Conditions for an energy difference from 2-RDM bounds: 4 electrons in 8 orbitals of the molecule [Li][CaH] with its Ca–H bond stretched to 2.25 Å

The molecule CaHLi (SMILES [Li][CaH]), with its Ca–H bond stretched from 2.01 to 2.25 Å. It lies along z. Bond lengths in Å: Li–Ca 2.74. We keep 4 electrons in 8 localized RHF/def2-SVP orbitals, and freeze the other 20. Filled in the mean field: 1 = σ(Ca–H), 2 = σ(Li–Ca). Empty: 3 = sp(Li), 4 = py(Li), 5 = px(Ca), 6 = py(Ca), 7 = σ*(Ca–H), 8 = σ*(Li–Ca).

H = Σ h_pq E_pq + ½ Σ (pq|rs)(E_pq E_rs − δ_qr E_ps), where E_pq = a_p†a_q + b_p†b_q, and a and b annihilate up and down electrons. Our bounds are for this finite model, defined by these rounded integrals, with h_pq = h_qp, (pq|rs) = (qp|rs) = (rs|pq) and all others zero. Repulsion integrals under 8 were replaced by their mean field. All energies are in millihartree.
h11 = −1053, h22 = −761, h33 = −495, h44 = −532, h55 = −649, h66 = −649, h77 = −654, h88 = −458, h12 = −29, h13 = −27, h17 = 98, h18 = 35, h23 = 68, h27 = −22, h28 = 23, h37 = 21, h38 = −34, h46 = −48, h78 = 50
(11|11) = 473, (11|22) = 137, (11|33) = 95, (11|44) = 106, (11|55) = 205, (11|66) = 205, (11|77) = 348, (11|88) = 178, (22|22) = 253, (22|33) = 191, (22|44) = 226, (22|55) = 190, (22|66) = 190, (22|77) = 160, (22|88) = 209, (33|33) = 267, (33|44) = 226, (33|55) = 124, (33|66) = 124, (33|77) = 111, (33|88) = 161, (44|44) = 271, (44|55) = 143, (44|66) = 149, (44|77) = 127, (44|88) = 187, (55|55) = 246, (55|66) = 215, (55|77) = 212, (55|88) = 188, (66|66) = 246, (66|77) = 212, (66|88) = 188, (77|77) = 295, (77|88) = 182, (88|88) = 193
(15|15) = 9, (16|16) = 9, (17|17) = 82, (18|18) = 11, (23|23) = 24, (24|24) = 38, (25|25) = 21, (26|26) = 21, (27|27) = 12, (28|28) = 27, (34|34) = 19, (48|48) = 17, (56|56) = 16, (57|57) = 28, (58|58) = 17, (67|67) = 28, (68|68) = 17, (78|78) = 27
(11|13) = 27, (11|17) = −117, (11|18) = −35, (11|23) = −19, (11|27) = 23, (11|28) = −16, (11|37) = −15, (11|78) = 69, (22|17) = 9, (22|23) = −31, (22|27) = −24, (22|28) = 9, (22|37) = 14, (22|46) = 10, (22|78) = −30, (33|13) = −8, (33|23) = 21, (33|27) = −20, (33|28) = 25, (33|37) = 15, (33|78) = −24, (44|27) = −28, (44|28) = 33, (44|37) = 13, (44|78) = −31, (55|17) = 9, (55|23) = −29, (55|27) = 11, (55|28) = −26, (55|38) = 13, (55|78) = −8, (66|17) = 9, (66|23) = −29, (66|27) = 11, (66|28) = −26, (66|38) = 13, (66|78) = −8, (77|13) = 17, (77|17) = −68, (77|18) = −26, (77|23) = −22, (77|27) = 16, (77|28) = −16, (77|37) = −8, (77|78) = 38, (88|18) = −9, (88|23) = −22, (88|27) = −9, (88|78) = −13
(13|17) = −10, (15|57) = 14, (16|67) = 14, (17|18) = 27, (17|78) = −34, (18|78) = −8, (24|26) = 14, (24|34) = 11, (24|36) = −8, (24|47) = −12, (24|48) = 23, (24|68) = −10, (25|57) = 16, (25|58) = −17, (26|67) = 16, (26|68) = −17, (27|28) = −12, (27|78) = 8, (34|48) = 9, (57|58) = −12, (67|68) = −12

Let Δ be the energy of the lowest triplet with 4 electrons less that of the lowest singlet with 4, which is a spin gap within these orbitals. The difference of two lower bounds only estimates Δ. A rigorous window takes each lower bound against the other state's upper bound, so its width is the sum of the two gaps. Which conditions narrow it? The variational 2-RDM (two-electron reduced density matrix) lower bound, or bootstrap, is a semidefinite program. Its unknowns are the one- and two-body moments (expectation values), and it minimizes ⟨H⟩ under conditions that the true state meets. The moments that it finds, the minimizer, need not be those of any state. They can be taken real, and averaged over spin rotations and the changes of orbitals' signs that leave H unchanged. For an open shell, averaging over rotations makes the program smaller but the bound weaker. We start with the sum rules ⟨N⟩ = 4, ⟨E_pq N⟩ = 4⟨E_pq⟩ and ⟨S²⟩ = 0 for the singlet, or ⟨N⟩ = 4, ⟨E_pq N⟩ = 4⟨E_pq⟩ and ⟨S²⟩ = 2 for the triplet, and with ⟨O†O⟩ ≥ 0 for every O that removes two electrons (the P condition), adds two (Q) or moves one (G). At each step we try further conditions, going on to larger ones, up to a limit, if none gains much. We shortlist them by their results, and from that list keep for both states the cheapest that narrows the window at least three quarters as much as the best. Where a cost differs between the states we give the larger.

For orbital 1, say, α1 = a1†a1, β1 = b1†b1, n1 = E11, m1 = 2 − n1, q1 = n1 − 1, S1 is its spin, and z1, s1 and d1 project on zero, single and double occupation. Numbers are computed in floating point unless they are called proved. Proved bounds are rounded outwards. Unproved energies and gains can be off by 1 in their last digit, as we round them so that they add up. Working uses the printed numbers, an expectation value given without working uses the unrounded moments, and a 0 may be a small number rounded.

The upper bounds come from trial states. Their main configurations are given as the number of electrons in each orbital, with their weights rounded down.
With 4 electrons, the lowest singlet eigenvector is at −2378.431, with 22000000 93.9%, 20020000 1.4%, 02000020 1.3%, 20010100 0.97%, 20200000 0.45%, 21100000 0.32%.
With 4 electrons, the lowest triplet eigenvector is at −2307.337, with 21010000 63.1%, 21000100 26.5%, 12000100 3.2%, 12010000 3.0%, 01010020 1.0%, 20110000 0.76%.
They put Δ at 71.094.

Step 1. P, Q and G leave gaps of 0.785 and 6.654. So the difference of the two lower bounds has an error of −5.869, and the window on Δ has width 7.439.

We look at the singlet. We show a few of the moments, rounded, in units of 10⁻⁵. We mostly pick ones that differ a lot from the trial state's, or that a test below depends on.
moment | meaning | trial state | minimizer
d5 | px(Ca) doubly occupied | 145 | 230
m1m2 | holes in σ(Ca–H) times holes in σ(Li–Ca) | 432 | 3231
m1n4 | holes in σ(Ca–H) times electrons in py(Li) | 232 | 1217
m2n7 | holes in σ(Li–Ca) times electrons in σ*(Ca–H) | 831 | 2878
S5·S7 | spin correlation of px(Ca) and σ*(Ca–H) | 0 | 16
E72 | an electron from σ(Li–Ca) to σ*(Ca–H) | 347 | 706
E52² | a pair from σ(Li–Ca) to px(Ca) | −7209 | −8683
Against the trial state, the minimizer changes the terms of H that move no electrons by +1.59. Among the others, it saves most on moving an electron from σ(Li–Ca) to σ*(Ca–H) (−0.37), then a pair from σ(Li–Ca) to px(Ca) (−0.31), then an electron from σ(Ca–H) to σ*(Ca–H) (−0.28).
With K = n3 + n4 + n5 + n6 + n7 + n8 electrons excited, ⟨K(K − 1)⟩/⟨K⟩ would be 1 for double excitations alone. It is 1.01 in the trial state and 1.41 in the minimizer, whose excitations come in larger bunches.

To find the numbered tests, we scan thousands of simple inequalities at the minimizer, and pick a few that it breaks, favouring short ones with a large estimated gain.

(1) The spin of σ*(Ca–H) can couple to px(Ca) only while that holds one electron, and S5·S7 is −¾ in a singlet and ¼ in a triplet. So S5·S7 ≤ ¼ s5.
⟨¼ s5 − S5·S7⟩ = ¼(4) − 16 = −15, which is impossible. The trial state gives 0.

We look at the triplet. The unit is now 10⁻⁴.
moment | meaning | trial state | minimizer
d5 | px(Ca) doubly occupied | 3 | 20
q2 | excess electrons in σ(Li–Ca) | 557 | 2456
s2 | σ(Li–Ca) singly occupied | 9230 | 7174
m1n7 | holes in σ(Ca–H) times electrons in σ*(Ca–H) | 769 | 1585
E71² | a pair from σ(Ca–H) to σ*(Ca–H) | −2314 | −2831
Against the trial state, the minimizer changes the terms of H that move no electrons by +3.48. Among the others, it saves most on moving a pair from σ(Ca–H) to σ*(Ca–H) (−4.24), then an electron from sp(Li) to σ*(Ca–H) (−2.97), then an electron from σ(Ca–H) to σ*(Ca–H) (−2.88).

(2) The spin of σ(Ca–H) can couple to px(Ca) only while that holds one electron. So S1·S5 ≤ ¼ s5.
⟨¼ s5 − S1·S5⟩ = ¼(0) − 8 = −8, which is impossible. The trial state gives 0.

(3) X = m1 − n7, or 2 less the electrons in σ(Ca–H) and σ*(Ca–H), takes integer values, so X² ≥ X.
⟨X⟩ = ⟨m1 − n7⟩ = 2139 − 972 = 1167
⟨X²⟩ = ⟨m1 + n7 + 2 z1 + 2 d7 − 2 m1n7⟩ = 2139 + 972 + 2(343) + 2(247) − 2(1585) = 1121
⟨½X(X − 1)⟩ = ½(1121) − ½(1167) = −23, which is impossible. The trial state gives 12.7. Mixing in 23/35.7 ≈ 64% of the trial state would repair it, so alone it can close at most that much of the gap.

Erdahl's T1 condition is ⟨O†O + OO†⟩ ≥ 0 for any sum O of products of three annihilators. The three-body terms cancel. T2 is like T1, but for products of a creator followed by two annihilators. Braces limit O to some orbitals. Three sets in braces give the orbitals for each of O's three factors. Doublet or quartet limits O to that spin. We can ask that a few orbitals have a positive reduced density matrix, with only the electron numbers and spins that the other orbitals can complete. Its higher moments are new unknowns, shared with any other condition on those orbitals.
A condition's cost is its number of Lagrange multipliers: one for an equation or inequality, and r(r + 1)/2 for each spin block with r rows, which makes 6304 for P, Q and G. Its gain is the rise in the bound when we add it and solve again.
To search for good orbitals for a type of condition, we estimate the gains of many choices for one state, solve with up to three of the most promising, and list the best for that state. Other candidates may just take the orbitals of a numbered test. In all we solve with 11 conditions, and list 8.
condition | cost | singlet's gain | triplet's gain | error | width
(1) alone | 1 | 0.005 | 0.003 | −5.871 | 7.431
(2) alone | 1 | 0.000 | 0.047 | −5.822 | 7.392
(3) alone | 1 | 0.000 | 0.032 | −5.837 | 7.407
(3) for every choice of orbitals | 28 | 0.000 | 0.032 | −5.837 | 7.407
T2 on {4,6}†{1,7}{1,7} | 39 | 0.000 | 1.251 | −4.618 | 6.188
quartet T1 on {1,2,3,4,5,6} | 210 | 0.000 | 0.000 | −5.869 | 7.439
density matrices of {1,2,3}, {1,2,7} and {1,2,8} | 273 | 0.144 | 3.467 | −2.546 | 3.828
T1 on {1,7}{1,2,7}{2,3,4,6} | 520 | 0.000 | 1.121 | −4.748 | 6.318
We keep the density matrices of {1,2,3}, {1,2,7} and {1,2,8}, and the gaps become 0.641 and 3.187.

Step 2. The triplet has the larger gap.
moment | meaning | trial state | minimizer
m1 | holes in σ(Ca–H) | 1140 | 1460
s2 | σ(Li–Ca) singly occupied | 9230 | 8973
s4 | py(Li) singly occupied | 6898 | 6524
E21 | an electron from σ(Ca–H) to σ(Li–Ca) | 2327 | 2605
E71 | an electron from σ(Ca–H) to σ*(Ca–H) | 676 | 665

The negative eigenvalues of the whole T1 matrix, over spin orbitals, add up to −400 in those units, with most weight on products of the orbitals 167 (25%), 147 (16%), 226 (9%) and 126 (9%). Those of T2 add up to −3030, led by 1†16 (5%), 6†17 (4%), 1†14 (3%) and 2†17 (3%).

T2′ extends T2 by letting each of its two squares add its own single annihilators, on any of the same orbitals, to O.
We solve with 22 conditions, and list 10. From a long list like this one we also drop some at random, but never the best of all for that state.
condition | cost | singlet's gain | triplet's gain | error | width
T2′ on {5,7} | 81 | 0.006 | 0.009 | −2.543 | 3.813
T1 on {1,4,6,7} | 220 | 0.000 | 0.049 | −2.497 | 3.779
T2 on {4,6}†{1,2,7}{1,7,8} | 484 | 0.000 | 0.500 | −2.046 | 3.328
density matrix of {1,4,6,7} | 507 | 0.041 | 0.679 | −1.908 | 3.108
T1 on {1,2,4,6,7} | 875 | 0.000 | 0.272 | −2.274 | 3.556
T2′ on {4,6}†{1,2,7}{1,2,7,8} | 981 | 0.006 | 0.530 | −2.022 | 3.292
T2 on {4,6}†{1,2,7}{1,2,3,7,8} | 1074 | 0.000 | 0.609 | −1.937 | 3.219
T1 on {4,6}{1,2,7}{1,2,3,7,8} | 1074 | 0.000 | 0.466 | −2.080 | 3.362
quartet T2 on {1,2,3,4,6,7,8}†{1,6,7,8}{2,6,7,8} | 2485 | 0.135 | 0.046 | −2.635 | 3.647
T1 on {1,2,3,4,6,7} | 2695 | 0.000 | 0.440 | −2.106 | 3.388
We keep the density matrix of {1,4,6,7}, and the gaps become 0.600 and 2.508.

Step 3. The triplet has the larger gap.
moment | meaning | trial state | minimizer
m1 | holes in σ(Ca–H) | 1140 | 1429
n3 | electrons in sp(Li) | 101 | 281
s4 | py(Li) singly occupied | 6898 | 6558
E21 | an electron from σ(Ca–H) to σ(Li–Ca) | 2327 | 2590
E71 | an electron from σ(Ca–H) to σ*(Ca–H) | 676 | 646

We solve with 13 conditions, and list 7.
condition | cost | singlet's gain | triplet's gain | error | width
density matrices of {1,2,5}, {1,3,5}, {2,3,5} and {2,5,7} | 364 | 0.119 | 0.049 | −1.978 | 2.940
density matrix of {1,2,6,7} | 507 | 0.022 | 0.524 | −1.406 | 2.562
T2′ on {1,2,5} | 606 | 0.003 | 0.018 | −1.893 | 3.087
T1 on {1,2,3,5,7,8} | 2695 | 0.037 | 0.113 | −1.832 | 2.958
T2 on {1,2,6,7}†{1,2,6}{4,6,7} | 2874 | 0.000 | 0.129 | −1.779 | 2.979
T1 on {1,2,3,4,6,7,8} | 6958 | 0.046 | 0.262 | −1.692 | 2.800
T2′ on {1,2,3,4,6,7,8}†{1,2,4}{1,4,7} | 7231 | 0.094 | 0.673 | −1.329 | 2.341
We keep T2′ on {1,2,3,4,6,7,8}†{1,2,4}{1,4,7}, and the gaps become 0.506 and 1.835.

Step 4. The triplet has the larger gap.
moment | meaning | trial state | minimizer
d5 | px(Ca) doubly occupied | 3 | 11
n3 | electrons in sp(Li) | 101 | 285
s4 | py(Li) singly occupied | 6898 | 6568
S1·S5 | spin correlation of σ(Ca–H) and px(Ca) | 0 | 3
E71 | an electron from σ(Ca–H) to σ*(Ca–H) | 676 | 648

(4) W = S5·S8 − 3 S1·S5 vanishes unless px(Ca) has an unpaired electron. If only orbital 8 has one too, W ≥ −¾, and if only 1 has, W ≥ −¾. If both have, W is −½ in the quartet and ½ ± ½√13 in the doublets. So, rounding down, W ≥ −(11/8) s5.
⟨(11/8) s5 + S5·S8 − 3 S1·S5⟩ = (11/8)(0) + 0 − 3(3) = −9, which is impossible. The trial state gives 0.

We solve with 7 conditions, and list 6.
condition | cost | singlet's gain | triplet's gain | error | width
(4) alone | 1 | 0.000 | 0.013 | −1.316 | 2.328
(4) for every choice of orbitals | 336 | 0.005 | 0.022 | −1.312 | 2.314
density matrices of {1,2,5,7} and {1,2,5,8} | 1014 | 0.123 | 0.060 | −1.392 | 2.158
quartet T1 | 1596 | 0.000 | 0.000 | −1.329 | 2.341
T2′ on {1,2,5,7} | 2928 | 0.062 | 0.026 | −1.365 | 2.253
T2 on {1,2,4,6,7}†{1,2,4,7}{2,4,6,7} | 7945 | 0.004 | 0.087 | −1.246 | 2.250
We keep the density matrices of {1,2,5,7} and {1,2,5,8}, and the gaps become 0.383 and 1.775.

Step 5. The triplet has the larger gap. The unit is now 10⁻⁵.
moment | meaning | trial state | minimizer
d5 | px(Ca) doubly occupied | 34 | 75
n3 | electrons in sp(Li) | 1010 | 2874
s4 | py(Li) singly occupied | 68976 | 65704
S3·S5 | spin correlation of sp(Li) and px(Ca) | 0 | 31
E71 | an electron from σ(Ca–H) to σ*(Ca–H) | 6764 | 6468

(5) X = α3 + β5 − α5 takes integer values, so X(X − 1) ≥ 0.
⟨½X(X − 1)⟩ = ⟨α5 − α3α5 + α3β5 − α5β5⟩ = 77 − 43 + 22 − 75 = −19, which is impossible. The trial state gives 0.

(6) The spin of sp(Li) can couple to px(Ca) only while that holds one electron. So S3·S5 ≤ ¼ s5.
⟨¼ s5 − S3·S5⟩ = ¼(3) − 31 ≈ −30, which is impossible. The trial state gives 0.

We solve with 10 conditions, and list 7.
condition | cost | singlet's gain | triplet's gain | error | width
(5) alone | 1 | 0.000 | 0.004 | −1.388 | 2.154
density matrix of {3,5} | 15 | 0.000 | 0.004 | −1.388 | 2.154
(6) for every choice of orbitals | 56 | 0.000 | 0.013 | −1.379 | 2.145
density matrices of {1,3,5}, {2,3,5}, {3,5,6} and {3,5,7} | 364 | 0.000 | 0.008 | −1.384 | 2.150
T1 on {1,2,4,7}{1,3,6,7}{2,3,4,6,7} | 2421 | 0.000 | 0.031 | −1.361 | 2.127
T2′ on {1,2,4,6} | 2928 | 0.000 | 0.018 | −1.374 | 2.140
T1 on {1,2,3,4,6,7,8} | 6958 | 0.062 | 0.105 | −1.349 | 1.991
We keep T1 on {1,2,3,4,6,7,8}, and the gaps become 0.321 and 1.670.

Step 6. The triplet has the larger gap. The unit is now 10⁻⁴.
moment | meaning | trial state | minimizer
d5 | px(Ca) doubly occupied | 3 | 10
n3 | electrons in sp(Li) | 101 | 256
s4 | py(Li) singly occupied | 6898 | 6608
S3·S5 | spin correlation of sp(Li) and px(Ca) | 0 | 4
E71 | an electron from σ(Ca–H) to σ*(Ca–H) | 676 | 649

(7) W = S5·S8 − 3 S3·S5 vanishes unless px(Ca) has an unpaired electron. If only orbital 8 has one too, W ≥ −¾, and if only 3 has, W ≥ −¾. If both have, W is −½ in the quartet and ½ ± ½√13 in the doublets. So, rounding down, W ≥ −(11/8) s5.
⟨(11/8) s5 + S5·S8 − 3 S3·S5⟩ = (11/8)(1) + 0 − 3(4) ≈ −10.6, which is impossible. The trial state gives 0.

We solve with 8 conditions, and list 5.
condition | cost | singlet's gain | triplet's gain | error | width
(7) alone | 1 | 0.000 | 0.010 | −1.339 | 1.981
(7) for every choice of orbitals | 336 | 0.000 | 0.014 | −1.335 | 1.977
T2′ on {1,2,3,5} | 2928 | 0.000 | 0.010 | −1.339 | 1.981
T2 on {1,2,3,4,6,7,8}†{4,6}{1,2,4,7} | 6790 | 0.003 | 0.117 | −1.235 | 1.871
T1 on {1,2,3,5,6,7,8} | 6958 | 0.034 | 0.031 | −1.352 | 1.926
We keep T2 on {1,2,3,4,6,7,8}†{4,6}{1,2,4,7}, and the gaps become 0.318 and 1.553.

For comparison, P, Q and G would leave 0.493 and 4.451 with all of T1 at a cost of 15792, or 0.024 and 1.182 with all of T2′ at a cost of 164856.

For the member of the multiplet with Sz = S, which S₊ annihilates, instead of the average over rotations, P, Q and G alone would cost 18200 and leave an energy gap of 0.384 for the triplet.

For the conditions that we kept, the Lagrange multipliers write H as a constant plus terms with nonnegative expectation values (a sum-of-squares certificate, too long to print). Rounding them and the trial states, checking in exact arithmetic and rounding the result outwards proves −2378.750 ≤ E(singlet) ≤ −2378.431 and −2308.891 ≤ E(triplet) ≤ −2307.336.
So 69.540 ≤ Δ ≤ 71.414.